Confining the equilibrium size of ¹A₁ in two electrons on six charges 2/3 (pentagonal pyramid)

Two electrons move in the continuum around fixed point charges: X(1) is the apex of a pentagonal pyramid with every edge R, and X(2), X(3), X(4), X(5) and X(6) go round its base. In atomic units Ĥ = h₁ + h₂ + 1/r₁₂ + C/R, with h = −∇²/2 − (2/3)/r_X(1) − (2/3)/r_X(2) − (2/3)/r_X(3) − (2/3)/r_X(4) − (2/3)/r_X(5) − (2/3)/r_X(6). Here C/R is the centres' exact repulsion, so C is 10·(4/9)/1 + 5·(4/9)/1.618 ≈ 5.818. The point group is C5v, with X(1) at (0, 0, 0.44)R and X(2) at (0.85, 0, −0.09)R and the others placed by symmetry. E(R) is the lowest level in ¹A₁ (totally symmetric). Where is its minimum, with the shape held fixed?

Bounds are rounded outwards (lower ones down, upper ones up), C is rounded down in the bound for small R, and each chord's constant term comes from its rounded slope. Gaps and percentages come from the printed numbers, and the gaps are rounded up.

At each size, h is replaced by certified lower bounds on its levels, and 1/r₁₂ by the smaller (Q r₁₂ Q)⁻¹ on a set Q of orbital pairs. That is Bazley's lower bound on E, and it also gives a ρ below the next level. A normalized ψ of K correlated Gaussians gives the upper bound λ, with residual r = (Ĥ − λ)ψ. For a shift c that makes Ĥ + c positive, (Ĥ − E)(Ĥ − ρ)/(Ĥ + c) ≥ 0. This weighted form of Temple's inequality puts E within the gap μ(ρ + c)/(ρ − λ) of λ, for a certified μ ≥ ⟨r|(Ĥ + c)⁻¹|r⟩, rounded up far enough to cover the rounding of λ. An uncertified scan with a small basis locates the well and guides the choice of sizes. At R = 3.14, where ρ = −0.135 and c = 1.658:

K | λ | weighted gap
8 | −0.4954 | 0.00566·1.523/0.3604 ≤ 0.0240
16 | −0.49729 | 0.00112·1.523/0.36229 ≤ 0.00471
32 | −0.497648 | 0.000184·1.523/0.362648 ≤ 0.000773
64 | −0.4977079 | 2.30×10⁻⁵·1.523/0.3627079 ≤ 0.0000966
128 | −0.4977153 | 3.36×10⁻⁶·1.523/0.3627153 ≤ 0.0000142

The well's lowest upper bound is U = −0.4977153, at R = 3.14. Other sizes, each with its own c, can do with fewer Gaussians where they lie well above that:

R | Bazley | ρ | K | λ | weighted gap | best lower bound L | seconds
1.3 | −0.0744 | 0.979 | 8 | −0.0479 | 0.00489·3.404/1.0269 ≤ 0.0163 | −0.0642 | 12
2.5 | −0.4898 | 0.015 | 32 | −0.480355 | 0.000153·1.758/0.495355 ≤ 0.000543 | −0.480898 | 20
3.01 | −0.5035 | −0.111 | 128 | −0.4972050 | 3.22×10⁻⁶·1.567/0.3862050 ≤ 0.0000131 | −0.4972181 | 140
3.11 | −0.5036 | −0.130 | 128 | −0.4976893 | 3.19×10⁻⁶·1.53/0.3676893 ≤ 0.0000133 | −0.4977026 | 140
3.14 | −0.5034 | −0.135 | 128 | −0.4977153 | 3.36×10⁻⁶·1.523/0.3627153 ≤ 0.0000142 | −0.4977295 | 130
3.17 | −0.5034 | −0.139 | 128 | −0.4976913 | 3.42×10⁻⁶·1.516/0.3586913 ≤ 0.0000145 | −0.4977058 | 120
3.26 | −0.5029 | −0.154 | 128 | −0.4973449 | 3.26×10⁻⁶·1.492/0.3433449 ≤ 0.0000142 | −0.4973591 | 110
3.75 | −0.4944 | −0.216 | 64 | −0.490330 | 2.83×10⁻⁵·1.443/0.274330 ≤ 0.000149 | −0.490479 | 40
6.2 | −0.4321 | −0.335 | 8 | −0.4265 | 0.00669·1.617/0.0915 ≤ 0.1183 | −0.4321 | 11
10 | −0.3946 | −0.378 | 8 | −0.3872 | 0.00492·1.931/0.0092 ≤ 1.0327 | −0.3946 | 11
13 | −0.4425 | −0.443 | 32 | −0.396 | no bound | −0.4425 | 22
27 | −0.4202 | −0.416 | 8 | −0.4152 | no bound | −0.4202 | 20

Scaling lengths by R turns R²Ĥ into a kinetic energy plus R times a fixed potential, so R²E is concave and lies above its chords. Between sizes a and b, R²(E − U) is therefore at least its own chord less |U|(R − a)(b − R). Give each size with L > U the reach w = R√((L − U)/|U|), rounded down. By Cauchy–Schwarz, E stays above U between two sizes whose reaches add up to more than the step between them:

R | L − U | w | w + next w, against the step
1.3 | 0.4335153 | 1.21 | 1.669 > 1.2
2.5 | 0.0168173 | 0.459 | 0.5541 > 0.51
3.01 | 0.0004972 | 0.0951 | 0.1108 > 0.1
3.11 | 0.0000127 | 0.0157 | —
3.14 | −0.0000142 | no reach | —
3.17 | 0.0000095 | 0.0138 | 0.101 > 0.09
3.26 | 0.0003562 | 0.0872 | 0.5392 > 0.49
3.75 | 0.0072363 | 0.452 | 2.702 > 2.45
6.2 | 0.0656153 | 2.25 | 6.8 > 3.8
10 | 0.1031153 | 4.55 | 8.87 > 3
13 | 0.0552153 | 4.32 | 14.92 > 14
27 | 0.0775153 | 10.6 | —

For small R, uniting the centres and dropping the electrons' repulsion (1s², charge 4) gives E ≥ −16 + 5.8178/R, which is at least 3.39 up to R = 0.3. Its reach there is 0.838, and 2.048 > 1 joins it to R = 1.3. Over R ≤ 27, then, E is lowest between R = 3.11 and 3.17 (±0.96%), which proves a local minimum. The chords there, rounded down to R²E ≥ 4.8877600 − 3.1194821R and 4.9293728 − 3.1327346R, keep E above −0.497732 and −0.497732, so that minimum is in [−0.497732, −0.4977153]. E is at least −0.3946 at R = 10 and down to −0.4152 or less at 27, so a barrier separates the well from the latter size. Scaling a trial function of kinetic energy T from its own size a gives E(R) ≤ T(a/R)² + (λ − T)(a/R). That is weakest between R = 13 and 27, where T = 0.4309 and 0.4440, and keeps E below −0.353 all the way. So the barrier is between 0.1031153 and 0.144732 high. The minimum is between 0.0532708 and 0.053288 below separated centres with one 1s electron on a charge 2/3 and one 1s electron on another charge 2/3 (−2/9 − 2/9 = −4/9), a depth known to ±0.016%. Other ways of breaking up, or of changing shape, may lie lower. Bazley's bounds alone first exceed U at R = 2.5 and 3.75, going outwards.